Ising network of six spins with a mode that stretches one bond and shortens another

With Pauli matrices X, Y, Z, and no cut-off on the quanta, whose energy is the unit,
H = h + a†a + gV(a + a†), g = 0.8,
h = 0.5(X₁ + X₂ + X₃ + X₄ + X₅ + X₆) + 0.5(Z₁Z₂ + Z₁Z₅ + Z₂Z₃ + Z₂Z₄ + Z₂Z₅ + Z₂Z₆ + Z₃Z₄ + Z₃Z₆ + Z₄Z₅ + Z₄Z₆),
V = −Z₂Z₅ + Z₂Z₆.
Enclose the lowest energy E.

Bounds are rounded outwards (lower ones down, upper ones up). Gaps come from the printed numbers.

h has the lowest level −3.722. With |A|² = A†A, dropping |a + gV|² leaves h − 0.64V² ≥ −5.574, where
V² = 2 − 2Z₅Z₆.
The bound ignores the commutators
C = [h, V] = i(Y₂Z₅ + Z₂Y₅ − Y₂Z₆ − Z₂Y₆),
D = [V, C] = −4X₂ − 2(X₅ + X₆) + 4X₂Z₅Z₆,
C†C = 4 + 2(X₂X₅ + X₂X₆ − Y₅Y₆ − Z₅Z₆).

Eigenstates have ⟨[H, Va]⟩ = ⟨(C − V)a − gV²⟩ = 0. Adding cg times this and its adjoint turns the square into |a + g(1 − c)V − gcC|², and leaves h − g²[(1 + c²)V² − c(1 − c)D + c²C†C]. Its lowest level, a lower bound on E for any c, is at least −5.434 at c = 0.03, −5.357 at 0.05, −5.241 at 0.1, −5.296 at 0.15 and −5.481 at 0.2 (near the best of eleven values tried, 10 ms in all). For c = 0.1 the operator is
h − 0.6464V² + 0.0576D − 0.0064C†C = −1.3184 + 0.5(X₁ + X₃ + X₄) + 0.2696X₂ + 0.3848(X₅ + X₆) + 0.5(Z₁Z₂ + Z₁Z₅ + Z₂Z₃ + Z₂Z₄ + Z₂Z₅ + Z₂Z₆ + Z₃Z₄ + Z₃Z₆ + Z₄Z₅ + Z₄Z₆) − 0.0128(X₂X₅ + X₂X₆ − Y₅Y₆) + 1.3056Z₅Z₆ + 0.2304X₂Z₅Z₆.

The adiabatic bound works with the coordinate q = (a + a†)/2 instead. The zero-point energy of an oscillator of frequency κ gives a†a ≥ (1 − κ²)q² − (1 − κ)/2, and what is left can be minimized at each q. The lowest level of h + 1.6qV is concave in q, so it lies above its chords, and its slope is at most 3.2 in size. At q = −2, −1.75, …, 2 it is at least −8.64, −7.856, −7.077, −6.307, −5.555, −4.842, −4.223, −3.825, −3.722, −3.92, −4.439, −5.123, −5.865, −6.63, −7.406, −8.19, −8.977. With κ = 0.1 the worst piece is −2.702 − 3.136q + 0.99q² − 0.45, at q ≈ 1.584, so E ≥ −5.636. A finer and wider grid gives −5.635 at κ = 0.1, and a coherent state at q = 1.5625 gives E ≤ −5.159.

Ritz gives −4.155 with 1 quantum, −4.530 with 2, −4.985 with 4 and −5.1684 with 8. From below, E ≥ x if every 64×64 pivot Fₙ = h + n − x − (n + 1)g²VFₙ₊₁⁻¹V is positive, where a completed square shows Fₙ ≥ n/2 for large n. With that and Ritz at 26 quanta, E is in [−5.1731578, −5.1731577] (0.1 s). Relative to the shift from h's level (≈ 1.45) the gaps are 28% (square), 4.7% (commutator) and 32% (adiabatic).

uncertified means | h | V² | D | C†C
lowest level at c = 0 | −3.24 | 3.65 | 8.04 | 6.39
at c = 0.1 | −3.01 | 3.77 | 4.37 | 6.18
Ritz state, with ⟨a†a⟩ ≈ 2.4 | −2.74 | 3.90 | 1.71 | 6.26

As g varies, with the lower bounds on the left:
g | square | commutator (c) | adiabatic (κ) | E | coherent state
0.2 | −3.789 | −3.762 (0.2) | −3.782 (0.9) | [−3.746, −3.745] | −3.722
0.4 | −4.040 | −3.913 (0.2) | −3.980 (0.55) | [−3.844, −3.843] | −3.725
0.6 | −4.606 | −4.319 (0.2) | −4.583 (0.2) | [−4.203, −4.202] | −4.131
0.8 | −5.574 | −5.241 (0.1) | −5.635 (0.1) | [−5.174, −5.173] | −5.159
1.2 | −8.639 | −8.328 (0.05) | −8.786 (0.05) | [−8.299, −8.298] | −8.296
1.6 | −13.068 | −12.788 (0.02) | −13.254 (0) | [−12.755, −12.754] | −12.750